Bounds on ground-state correlations in the attractive Hubbard model on the chain at n = 1/4

Spin-½ electrons move on an infinite one-dimensional lattice. The bonds are j–(j+1). Each site has two bonds.

  H = −Σ_bonds t T_ij + Σ_sites U d_i,

with T_ij = Σ_σ (c†_iσ c_jσ + h.c.), n_i = n_i↑ + n_i↓ and d_i = n_i↑ n_i↓. Here t = 1 and U = −4. There are n = 1/4 electrons per site, and e is the ground-state energy per site. What can be proved about ⟨d_0⟩ and ⟨S_0·S_1⟩, with S_i the spin at i, and about other local means, in any ground state averaged over the translations and point symmetries of H?

Bounds and proved ranges are rounded outwards (lower ends down, upper ends up), and a tiny safety margin can shift even round values. Percentages and ratios come from the printed numbers.

Averaging also over spin rotations changes none of the means bounded here. The state's expectation values (moments) have the given density, and obey four more kinds of constraint. Minimizing and maximizing a mean over all symmetric moments that do so is a semidefinite program, whose dual certifies the range.

Positivity: ⟨O†O⟩ ≥ 0 for every O on one bond, and for all linear combinations of the following. Operators are taken from windows: those of radius 0 to 7, counted in bonds, around the site 0 hold 1, 3, 5, 7, 9, 11, 13 and 15 sites. The largest supplies c_i; b_i. That of radius 6 supplies S_i; {n_i, n_i²}; c_i c_i; c†_i c_j; c_i c_j; ñ_i c_j; S_i c_j; c†_i c_j c_j; S_i S_j. Here a pair i, j is a bond; ñ_i = n_i − 1; b_iσ = (2n_i,−σ − 1)c_iσ. Adjoints and all spin components are included. These involve 670 moments and give e ≥ −0.70967.

Energy: a ground state lies below every trial state. Uncorrelated sites, filled at random so as to minimize just the on-site terms, have energy −0.5. A BCS state (on-site pair amplitudes up to 0.27) gives e ≤ −0.68999. Matrix-product states of bond dimension 16, 40 and 100 give e ≤ −0.70430, −0.70438 and −0.70439. So the moments' energy is held below −0.70439.

Stationarity: ⟨[H, O]⟩ = 0 for every number-conserving O. A search among O of low degree gave 16 independent equations with no new moments, raising the bound to −0.70938. An example follows. We write P_ij = c†_i↑ c†_i↓ c_j↓ c_j↑ + h.c., X_ij = Σ_σ (c†_iσ c_jσ + h.c.) n_i,−σ, Y_ij = Σ_σ (c†_iσ c_jσ + h.c.)(n_i,−σ − n_j,−σ)², S_ij = ½ c†_i σ c_j + h.c. (σ being the Pauli matrices) and R_kij = c†_k↑ c†_k↓ (c_i↓ c_j↑ + c_j↓ c_i↑) + h.c.
O = Σ_σ n_i,−σ c†_iσ c_jσ − h.c., with i = 2, j = 1, gives after merging equivalent terms
  4⟨d_1⟩ − ⟨n_1 n_2⟩ + 4⟨S_1·S_2⟩ + 2⟨P_12⟩ − 2⟨Y_12⟩ + ⟨X_02⟩ − 0.5⟨n_2 T_13⟩ + 2⟨S_2·S_13⟩ + ⟨R_213⟩ = 0.
From the best trial state's unrounded means these terms are about 0.36, −0.03, −0.09, 0.34, −0.58, 0.06, −0.03, −0.09 and 0.06, which cancel to two decimals. Without stationarity, the moments found at the lowest and highest ⟨d_0⟩ make it −0.13 and 0.16.

Stability: the state is a ground state of H − μN for some chemical potential μ, so ⟨O†[H − μN, O]⟩ ≥ 0. This is imposed for linear combinations of one-site operators from the window of radius 6. Since μ is unknown, they have to conserve N. For Hermitian O it is the sum rule ⟨[O, [H, O]]⟩ ≥ 0:
  O = d_0 gives 2⟨X_01⟩ ≥ 0;
  O = n_0 gives 2⟨T_01⟩ ≥ 0.

The table has the proved ranges as constraints are added, and then as some are weakened again.
constraints | ⟨d_0⟩ | ⟨S_0·S_1⟩ | seconds
single bonds and energy | 0.0510 to 0.1178 | −0.1086 to −0.0108 | <0.1
positivity and energy | 0.0758 to 0.0975 | −0.0300 to −0.0170 | 5
+ stationarity | 0.0832 to 0.0913 | −0.0252 to −0.0217 | 4
+ stability | 0.0832 to 0.0913 | −0.0252 to −0.0217 | 5
all four, with the mean-field ceiling −0.68999 | 0.0753 to 0.0958 | −0.0282 to −0.0192 | 5
no energy ceiling | 0.0000 to 0.1251 | −0.0961 to 0.0626 | 4
no energy ceiling and no stability | 0.0000 to 0.1251 | −0.1016 to 0.0626 | 4
For ⟨d_0⟩, stationarity narrows the range by 63%. With no ceiling it is 15 times as wide. For ⟨S_0·S_1⟩, stationarity narrows the range by 73%. With no ceiling it is 45 times as wide.

With all constraints, the proved ranges are these, beside uncertified values.
mean | bonds apart | proved range | best trial state | mean field
⟨d_0⟩ | 0 | 0.0832 to 0.0913 | 0.0888 | 0.0888
⟨T_01⟩ | 1 | 0.339 to 0.372 | 0.349 | 0.335
⟨T_02⟩ | 2 | 0.167 to 0.258 | 0.197 | 0.165
⟨T_03⟩ | 3 | 0.032 to 0.179 | 0.098 | 0.064
⟨T_04⟩ | 4 | −0.051 to 0.128 | 0.043 | 0.018
⟨S_0·S_1⟩ | 1 | −0.0252 to −0.0217 | −0.0226 | −0.0234
⟨S_0·S_2⟩ | 2 | −0.010 to 0.002 | −0.004 | −0.003
⟨S_0·S_3⟩ | 3 | −0.010 to 0.010 | −0.001 | −0.0004
⟨S_0·S_4⟩ | 4 | −0.011 to 0.010 | −0.0001 | −0.00004
⟨n_0 n_1⟩ | 1 | 0.029 to 0.065 | 0.032 | 0.066
⟨n_0 n_2⟩ | 2 | 0.000 to 0.136 | 0.013 | 0.060
⟨n_0 n_3⟩ | 3 | 0.000 to 0.252 | 0.021 | 0.062
⟨n_0 n_4⟩ | 4 | 0.000 to 0.259 | 0.035 | 0.062
⟨P_01⟩ | 1 | 0.151 to 0.182 | 0.172 | 0.160
⟨P_02⟩ | 2 | 0.095 to 0.182 | 0.159 | 0.150
⟨P_03⟩ | 3 | 0.014 to 0.183 | 0.140 | 0.147

The sign of the spin correlation is antiferromagnetic for ⟨S_0·S_1⟩, and left open for ⟨S_0·S_2⟩, ⟨S_0·S_3⟩ and ⟨S_0·S_4⟩. The ranges exclude the mean-field value of ⟨T_01⟩, ⟨T_02⟩ and ⟨n_0 n_1⟩. The energy itself is known to 2.4% of the 0.20439 gained over the uncorrelated sites: −0.70938 ≤ e ≤ −0.70439.